Choosing N-representability conditions beyond P, Q and G: 8 electrons in 8 orbitals of dicarbon monoxide with its C1–C2 bond stretched to 2.05 Å

Dicarbon monoxide (C₂O, SMILES [C]=C=O, with its heavy atoms numbered from the left), with its C1–C2 bond stretched from 1.32 to 2.05 Å. It lies along z. Bond lengths in Å: C2–O 1.16. We keep 8 electrons in 8 localized ROHF/6-31G orbitals of the triplet, and freeze the other 12. Filled in the mean field: 1 = sp(C2), 2 = πx(C2–O), 3 = πy(C2–O). Half filled: 4 = px(C1), 5 = py(C1). Empty: 6 = πx*(C2–O), 7 = πy*(C2–O), 8 = pz(C1).

H = Σ h_pq E_pq + ½ Σ (pq|rs)(E_pq E_rs − δ_qr E_ps), where E_pq = a_p†a_q + b_p†b_q, and a and b annihilate up and down electrons. Our bounds are for this finite model, defined by these rounded integrals, with h_pq = h_qp, (pq|rs) = (qp|rs) = (rs|pq) and all others zero. Repulsion integrals under 8 were replaced by their mean field. All energies are in millihartree.
h11 = −3330, h22 = −3491, h33 = −3491, h44 = −2224, h55 = −2224, h66 = −3074, h77 = −3074, h88 = −2328, h18 = −200, h24 = 21, h26 = 63, h35 = 21, h37 = 63, h46 = −149, h57 = −149
(11|11) = 637, (11|22) = 362, (11|33) = 362, (11|44) = 306, (11|55) = 306, (11|66) = 504, (11|77) = 504, (11|88) = 377, (22|22) = 632, (22|33) = 578, (22|44) = 184, (22|55) = 183, (22|66) = 510, (22|77) = 477, (22|88) = 208, (33|33) = 632, (33|44) = 183, (33|55) = 184, (33|66) = 477, (33|77) = 510, (33|88) = 208, (44|44) = 557, (44|55) = 501, (44|66) = 241, (44|77) = 236, (44|88) = 521, (55|55) = 557, (55|66) = 236, (55|77) = 241, (55|88) = 521, (66|66) = 557, (66|77) = 511, (66|88) = 282, (77|77) = 557, (77|88) = 282, (88|88) = 607
(12|12) = 20, (13|13) = 20, (16|16) = 73, (17|17) = 73, (18|18) = 57, (23|23) = 27, (26|26) = 142, (27|27) = 13, (36|36) = 13, (37|37) = 142, (45|45) = 28, (46|46) = 17, (48|48) = 29, (57|57) = 17, (58|58) = 29, (67|67) = 23, (68|68) = 9, (78|78) = 9
(11|18) = 92, (11|24) = 14, (11|26) = 109, (11|35) = 14, (11|37) = 109, (11|46) = 28, (11|57) = 28, (22|18) = 56, (22|24) = −27, (22|26) = −116, (22|35) = −23, (22|37) = −99, (22|46) = 46, (22|57) = 42, (33|18) = 56, (33|24) = −23, (33|26) = −99, (33|35) = −27, (33|37) = −116, (33|46) = 42, (33|57) = 46, (44|18) = −63, (44|24) = 12, (44|26) = 32, (44|35) = 11, (44|37) = 31, (44|46) = −58, (44|57) = −49, (55|18) = −63, (55|24) = 11, (55|26) = 31, (55|35) = 12, (55|37) = 32, (55|46) = −49, (55|57) = −58, (66|18) = 84, (66|26) = 27, (66|37) = 18, (66|46) = 42, (66|57) = 37, (77|18) = 84, (77|26) = 18, (77|37) = 27, (77|46) = 37, (77|57) = 42, (88|18) = −64, (88|24) = 13, (88|26) = 46, (88|35) = 13, (88|37) = 46, (88|46) = −46, (88|57) = −46
(12|16) = 37, (12|68) = 12, (13|17) = 37, (13|78) = 12, (14|16) = 14, (14|48) = −9, (15|17) = 14, (15|58) = −9, (16|28) = 11, (16|68) = 24, (17|38) = 11, (17|78) = 24, (18|26) = 24, (18|37) = 24, (18|46) = 22, (18|57) = 22, (23|27) = −9, (23|36) = −9, (23|67) = 17, (24|26) = 22, (24|37) = 18, (26|35) = 18, (26|37) = 115, (27|36) = 13, (35|37) = 22, (46|57) = 15

How cheaply can we bound the energy E of the lowest triplet to within 15? The variational 2-RDM (two-electron reduced density matrix) lower bound, or bootstrap, is a semidefinite program. Its unknowns are the one- and two-body moments (expectation values), and it minimizes ⟨H⟩ under conditions that the true state meets. The moments that it finds, the minimizer, need not be those of any state. They can be taken real, and averaged over spin rotations and the changes of orbitals' signs that leave H unchanged. For an open shell, averaging over rotations makes the program smaller but the bound weaker. We start with the sum rules ⟨N⟩ = 8, ⟨E_pq N⟩ = 8⟨E_pq⟩ and ⟨S²⟩ = 2, and with ⟨O†O⟩ ≥ 0 for every O that removes two electrons (the P condition), adds two (Q) or moves one (G). At each step we try further conditions, going on to larger ones, up to a limit, if none gains much. We shortlist them by their results, and from that list keep the cheapest that meets the target, or else the cheapest that gains at least two thirds as much as the best.

For orbital 1, say, α1 = a1†a1, β1 = b1†b1, α1′ = 1 − α1, n1 = E11, m1 = 2 − n1, S1 is its spin, and z1, s1 and d1 project on zero, single and double occupation. A configuration lists the number of electrons in each orbital. The upper bound comes from a truncated configuration-interaction (CI) trial state, here CISD (up to two electrons moved from 22211000), at −15013.49. Its main configurations, with their weights rounded down, are 22211000 93.3%, 21111110 1.8%, 20211200 1.1%, 22011020 1.1%, 02211200 0.37%, 02211020 0.37%. We build several such states with the help of full CI, which is affordable here, and pick one with a small error. Full CI also guides the search, by showing how much is left to gain. Numbers are computed in floating point unless they are called proved. Proved bounds are rounded outwards. Unproved energies and gains can be off by 1 in their last digit, as we round them so that they add up. Working uses the printed numbers, an expectation value given without working uses the unrounded moments, and a 0 may be a small number rounded.

Step 1. P, Q and G give −15051.03, which leaves a gap of 37.54. We show a few of the moments, rounded, in units of 10⁻³. We mostly pick ones that differ a lot from the trial state's, or that a test below depends on.
moment | meaning | trial state | minimizer
d8 | pz(C1) doubly occupied | 1 | 9
m1 | holes in sp(C2) | 28 | 79
n8 | electrons in pz(C1) | 12 | 68
z1 | sp(C2) empty | 9 | 31
m1n8 | holes in sp(C2) times electrons in pz(C1) | 14 | 109
S1·S8 | spin correlation of sp(C2) and pz(C1) | −5 | −18
E81 | an electron from sp(C2) to pz(C1) | −43 | −126
Against the trial state, the minimizer changes the terms of H that move no electrons by +59.8. Among the others, it saves most on moving an electron from sp(C2) to pz(C1) (−13.9), then two electrons from πx(C2–O) and πy(C2–O) to πx*(C2–O) and πy*(C2–O) (−13.1), then an electron from πx(C2–O) to πx*(C2–O) (−7.4).

Erdahl's T1 condition is ⟨O†O + OO†⟩ ≥ 0 for any sum O of products of three annihilators. The three-body terms cancel. T2 is like T1, but for products of a creator followed by two annihilators. The negative eigenvalues of the whole T1 matrix, over spin orbitals, add up to −1063 in those units, with most weight on products of the orbitals 167 (9%), 126 (4%), 137 (4%) and 168 (3%). Those of T2 add up to −5264, led by 1†18 (2%), 6†67 (2%), 7†67 (2%) and 6†17 (1%).

To find the numbered tests, we scan thousands of simple inequalities at the minimizer, and pick a few that it breaks, favouring short ones with a large estimated gain.

(1) The spin of pz(C1) can couple to sp(C2) only while that holds one electron, and S1·S8 is −¾ in a singlet and ¼ in a triplet. So S1·S8 ≥ −¾ s1.
⟨¾ s1 + S1·S8⟩ = ¾(17) + (−18) = −5.25, which is impossible. The trial state gives 2.6.

(2) This tests a diagonal element of T1 on sp(C2) and pz(C1), with u = a1a8b8, writing (u,v) for ⟨u†v + vu†⟩.
(u,u) = ⟨α1α8β8 + α1′α8′β8′⟩ = ⟨α1′ − α1′α8 − α1′β8 + α8β8⟩ = 39 − 33 − 21 + 9 = −6, which is impossible. The trial state gives 7.9.

(3) The spin of sp(C2) can't pair fully with px(C1), py(C1) and pz(C1) at once. They have spin j ≤ 3/2, and its product with a spin ½ is at least −(j + 1)/2. So S1·(S4 + S5 + S8) ≥ −(5/4) s1.
⟨(5/4) s1 + S1·S4 + S1·S5 + S1·S8⟩ = (5/4)(17) + (−11) + (−11) + (−18) = −18.75, which is impossible. The trial state gives 5.2. Mixing in 18.75/23.95 ≈ 78% of the trial state would repair it, so alone it can close at most that much of the gap.

T2′ extends T2 by letting each of its two squares add its own single annihilators, on any of the same orbitals, to O. Braces limit O to some orbitals. Three sets in braces give the orbitals for each of O's three factors. Doublet or quartet limits O to that spin. We can ask that a few orbitals have a positive reduced density matrix, with only the electron numbers and spins that the other orbitals can complete. Its higher moments are new unknowns, shared with any other condition on those orbitals.
A condition's cost is its number of Lagrange multipliers: one for an equation or inequality, and r(r + 1)/2 for each spin block with r rows, which makes 6304 for P, Q and G. Its least eigenvalue is that of its matrix at the current minimizer, in the moments' units, with a row for each distinct product of operators. Its gain is the rise in the bound when we add it and solve again. A density matrix has a row for each allowed state. Higher moments are chosen to make the least eigenvalue as large as possible, even where kept conditions share them.
To search for good orbitals for a type of condition, we estimate the gains of many choices, solve with up to three of the most promising, and list the best. Other candidates may just take the orbitals of a numbered test. In all we solve with 22 conditions, and list 12. From a long list like this one we also drop some at random, but never the best of all.
condition | cost | least eigenvalue | gain
(3) alone | 1 | – | 0.56
T1 on {1,8} | 3 | −5.8 | 0.53
density matrix of {1,8} | 15 | −1.5 | 0.80
(1) for every choice of orbitals | 56 | – | 0.39
T2′ on {1,3,7}†{1,8}{7,8} | 480 | −10 | 2.20
T1 on {1,2,6,7,8} | 875 | −14 | 2.87
density matrix of {1,6,7,8} | 943 | −0.43 | 6.25
density matrix of {1,4,5,8} | 943 | −0.21 | 3.07
quartet T1 | 1596 | −11 | 2.26
T1 on {1,2,3,6,7,8} | 2695 | −16 | 7.74
T2′ on {1,6,7,8} | 2928 | −17 | 5.39
quartet T2 on {1,2,3,6,7,8} | 4095 | −15 | 4.84
We keep the density matrix of {1,6,7,8}, and the gap falls to 31.29.

Step 2.
moment | meaning | trial state | minimizer
m1 | holes in sp(C2) | 28 | 77
n8 | electrons in pz(C1) | 12 | 54
E81 | an electron from sp(C2) to pz(C1) | −43 | −117
E73E26 | electrons from πy(C2–O) to πy*(C2–O) and from πx*(C2–O) to πx(C2–O) | 61 | 93
E75E46 | electrons from py(C1) to πy*(C2–O) and from πx*(C2–O) to px(C1) | 3 | 63

The negative eigenvalues of T1 add up to −755, led by 167 (6%), 267 (5%), 367 (5%) and 256 (3%). Those of T2 add up to −3377, led by 6†67 (2%), 7†67 (2%), 1†18 (1%) and 4†26 (1%).

(4) This tests the amplitude for moving two electrons from πy(C2–O) and πx*(C2–O) to πx(C2–O) and πy*(C2–O) with the T1 operators u = b2a5a7, v = a3b4a7 and w = a3a5b6.
(u,u) = ⟨β2α5α7 + β2′α5′α7′⟩ = ⟨β2′ − β2′α5 − β2′α7 + α5α7⟩ = 38 − 23 − 15 + 9 = 9
(v,v) = ⟨α3β4α7 + α3′β4′α7′⟩ = ⟨α3′ − α3′β4 − α3′α7 + β4α7⟩ = 38 − 23 − 37 + 25 = 3
(w,w) = ⟨α3α5β6 + α3′α5′β6′⟩ = ⟨α3′ − α3′α5 − α3′β6 + α5β6⟩ = 38 − 11 − 15 + 25 = 37
(u,v) = ⟨−a5†b2†b4a3⟩ = −1
(u,w) = ⟨−a7†b2†b6a3⟩ = −20
(v,w) = ⟨−a7†b4†b6a5⟩ = −17
For O = u + v + w, (O,O) = 9 + 3 + 37 + 2(−1) + 2(−20) + 2(−17) = −27, which is impossible. The trial state gives 13.2. So alone it can close at most 27/40.2 ≈ 67% of the gap.

A triangle inequality says that the probabilities of an occupation pattern on three spin orbitals and of its opposite have a nonnegative sum.
We solve with 15 conditions, and list 10.
condition | cost | least eigenvalue | gain
(4) alone | 1 | – | 0.36
T1 on {2,3}{4,5}{6,7} | 172 | −18 | 0.66
T2 on {3,5,7}†{4,6}{2,4,6} | 345 | −20 | 1.56
T1 on {1,3,5,7,8} | 875 | −13 | 1.46
density matrix of {4,5,6,7} | 943 | −0.50 | 2.37
all triangle inequalities | 1120 | −1.1 | 0.02
T1 on {1,2,3,6,7,8} | 2695 | −10 | 3.58
T2′ on {4,5,6,7} | 2928 | −26 | 1.78
T1 on {1,2,3,5,6,7,8} | 6958 | −15 | 5.92
T2′ on {1,4,5,6,7,8}†{4,5,7}{4,5,6,8} | 10263 | −27 | 3.76
We keep T1 on {1,2,3,5,6,7,8}, and the gap falls to 25.37.

Step 3.
moment | meaning | trial state | minimizer
n6 | electrons in πx*(C2–O) | 56 | 103
m3n7 | holes in πy(C2–O) times electrons in πy*(C2–O) | 67 | 115
S4·S6 | spin correlation of px(C1) and πx*(C2–O) | 0 | −23
E81 | an electron from sp(C2) to pz(C1) | −43 | −107
E75E46 | electrons from py(C1) to πy*(C2–O) and from πx*(C2–O) to px(C1) | 3 | 64

The negative eigenvalues of T1 add up to −302, led by 267 (9%), 367 (8%), 347 (8%) and 246 (6%). Those of T2 add up to −1585, led by 4†37 (2%), 6†46 (2%), 4†26 (2%) and 6†67 (2%).

(5) This tests the amplitude for moving two electrons from py(C1) and πx*(C2–O) to px(C1) and πy*(C2–O) with the T1 operators u = a3b4a7, v = a3a5b6, w = b2a5a7 and x = a2a5b7.
(u,u) = ⟨α3β4α7 + α3′β4′α7′⟩ = ⟨α3′ − α3′β4 − α3′α7 + β4α7⟩ = 36 − 21 − 35 + 22 = 2
(v,v) = ⟨α3α5β6 + α3′α5′β6′⟩ = ⟨α3′ − α3′α5 − α3′β6 + α5β6⟩ = 36 − 14 − 14 + 24 = 32
(w,w) = ⟨β2α5α7 + β2′α5′α7′⟩ = ⟨β2′ − β2′α5 − β2′α7 + α5α7⟩ = 36 − 19 − 14 + 14 = 17
(x,x) = ⟨α2α5β7 + α2′α5′β7′⟩ = ⟨α2′ − α2′α5 − α2′β7 + α5β7⟩ = 36 − 15 − 14 + 18 = 25
(u,v) = ⟨−a7†b4†b6a5⟩ = −17
(u,w) = ⟨−a5†b2†b4a3⟩ = −3
(u,x) = 0
(v,w) = ⟨−a7†b2†b6a3⟩ = −17
(v,x) = ⟨a2†b7†b6a3⟩ = −8
(w,x) = ⟨−a2†b7†b2a7⟩ = 4
For O = 6u + 4v + 3w + x, (O,O) = 36(2) + 16(32) + 9(17) + 25 + 48(−17) + 36(−3) + 12(0) + 24(−17) + 8(−8) + 6(4) = −610, which is impossible. The trial state gives 244. So alone it can close at most 610/854 ≈ 71% of the gap.

We solve with 12 conditions, and list 10.
condition | cost | least eigenvalue | gain
(5) alone | 1 | – | 0.44
T1 on {2,3}{4,5}{6,7} | 172 | −17 | 0.77
density matrix of {4,5,6,7} | 943 | −0.37 | 1.75
all triangle inequalities | 1120 | −0.06 | 0.00
quartet T1 | 1596 | −4.3 | 0.59
T1 on {1,2,3,4,5,6,7} | 6958 | −18 | 1.91
T2′ on {1,4,5,6,7,8}†{4,5,7}{4,5,6,8} | 10263 | −20 | 2.59
T2′ on {3,4,5,6,7} | 10455 | −25 | 1.83
all of T1 | 15792 | −19 | 4.26
T2′ on {2,3,4,5,6,7}†{4,5,6,7}{2,3,4,5,6} | 23271 | −29 | 3.23
We keep all of T1, and the gap falls to 21.11.

Step 4.
moment | meaning | trial state | minimizer
n6 | electrons in πx*(C2–O) | 56 | 96
n7 | electrons in πy*(C2–O) | 56 | 96
n8 | electrons in pz(C1) | 12 | 45
E81 | an electron from sp(C2) to pz(C1) | −43 | −96
E62E73 | electrons from πx(C2–O) to πx*(C2–O) and from πy(C2–O) to πy*(C2–O) | −253 | −291
Against the trial state, the minimizer changes the terms of H that move no electrons by +46.8. Among the others, it saves most on moving two electrons from πx(C2–O) and πy(C2–O) to πx*(C2–O) and πy*(C2–O) (−9.0), then an electron from sp(C2) to pz(C1) (−8.6), then an electron from πx(C2–O) to πx*(C2–O) (−8.2).

The whole T1 matrix has hardly any negative part. The negative eigenvalues of T2 add up to −458, led by 1†18 (4%), 4†37 (2%), 5†26 (2%) and 1†16 (2%).

condition | cost | least eigenvalue | gain
quartet T1 | 1596 | 0 | 0.00
density matrices of {1,3,5,7} and {1,4,5,8} | 1886 | −0.07 | 0.75
quartet T2 on {1,4,5,6,7,8}†{1,3,4,5,6,7,8}{2,3,4,5,6,7,8} | 14196 | −3.9 | 0.54
T2′ on {2,3,4,5,6,7}†{4,5,6,7}{2,3,4,5,6} | 23271 | −8.0 | 1.02
T2′ on {1,4,5,6,7,8}†{1,4,5,6}{1,4,5,6,7,8} | 24480 | −5.5 | 2.04
The last addition has cut the gain of quartet T1 from 0.59 to 0.00. We keep T2′ on {1,4,5,6,7,8}†{1,4,5,6}{1,4,5,6,7,8}, and the gap falls to 19.07.

Step 5. The unit is now 10⁻⁴.
moment | meaning | trial state | minimizer
m1 | holes in sp(C2) | 278 | 568
n7 | electrons in πy*(C2–O) | 555 | 898
n8 | electrons in pz(C1) | 119 | 421
E73 | an electron from πy(C2–O) to πy*(C2–O) | 482 | 328
E62E73 | electrons from πx(C2–O) to πx*(C2–O) and from πy(C2–O) to πy*(C2–O) | −2525 | −2938

The negative eigenvalues of T2 add up to −3212, led by 1†18 (3%), 3†37 (3%), 2†26 (2%) and 4†37 (2%).

condition | cost | least eigenvalue | gain
all triangle inequalities | 1120 | 12 | 0.00
density matrices of {1,3,5,7} and {3,4,6,7} | 1886 | −0.88 | 0.40
T2′ on {2,3,4,5,6,7}†{4,5,6,7}{2,3,4,5,6} | 23271 | −63 | 0.70
T2′ on {1,3,4,5,7,8} | 30201 | −53 | 1.15
We keep T2′ on {1,3,4,5,7,8}, and the gap falls to 17.92.

Step 6.
moment | meaning | trial state | minimizer
n6 | electrons in πx*(C2–O) | 555 | 887
n7 | electrons in πy*(C2–O) | 555 | 898
n8 | electrons in pz(C1) | 119 | 380
E62 | an electron from πx(C2–O) to πx*(C2–O) | 482 | 353
E62E73 | electrons from πx(C2–O) to πx*(C2–O) and from πy(C2–O) to πy*(C2–O) | −2525 | −2948

The whole T1 matrix has hardly any negative part. The negative eigenvalues of T2 add up to −2284, led by 1†26 (4%), 2†26 (4%), 6†26 (3%) and 1†18 (3%).

condition | cost | least eigenvalue | gain
quartet T1 | 1596 | 0 | 0.00
T2′ on {1,2,4,6,8} | 10455 | −39 | 0.52
T2′ on {2,3,4,5,6,7}†{4,5,6,7}{2,3,4,5,6} | 23271 | −56 | 0.45
T2 on {1,2,3,5,6,7,8}†{1,2,3,4,6,7}{1,2,4,6,7,8} | 65163 | −39 | 1.37
We keep T2 on {1,2,3,5,6,7,8}†{1,2,3,4,6,7}{1,2,4,6,7,8}, and the gap falls to 16.55.

In one more step we solve with 5 conditions, but the one that we would keep narrows the gap by only 3%. We stop without it.

These six additions cost 143537, and fall short of the target. Leaving out each addition in turn would lose 0.00, 0.00, 0.26, 1.05, 0.81 and 1.37. For comparison, P, Q and G would leave 22.58 with all of T1 at a cost of 15792, or 10.84 with all of T2′ at a cost of 164856.

For the member of the multiplet with Sz = S, which S₊ annihilates, instead of the average over rotations, P, Q and G alone would cost 18200 and leave an energy gap of 26.13.

For the conditions that we kept, the Lagrange multipliers write H as a constant plus terms with nonnegative expectation values (a sum-of-squares certificate, too long to print). Rounding them and the trial state, checking in exact arithmetic and rounding the result outwards proves −15030.05 ≤ E ≤ −15013.49.
Evaluating the certificate in the trial state shows where the remaining gap is, rounded so as to add up: 0.42 in P, 2.28 in Q, 8.53 in G, 0.02 in the density matrix of {1,6,7,8}, 0.53 in all of T1, 1.19 in T2′ on {1,4,5,6,7,8}†{1,4,5,6}{1,4,5,6,7,8}, 1.23 in T2′ on {1,3,4,5,7,8} and 2.35 in T2 on {1,2,3,5,6,7,8}†{1,2,3,4,6,7}{1,2,4,6,7,8}. The other condition has under 0.01. Full CI gives −15021.93, so 8.44 of the gap is the trial state's own error.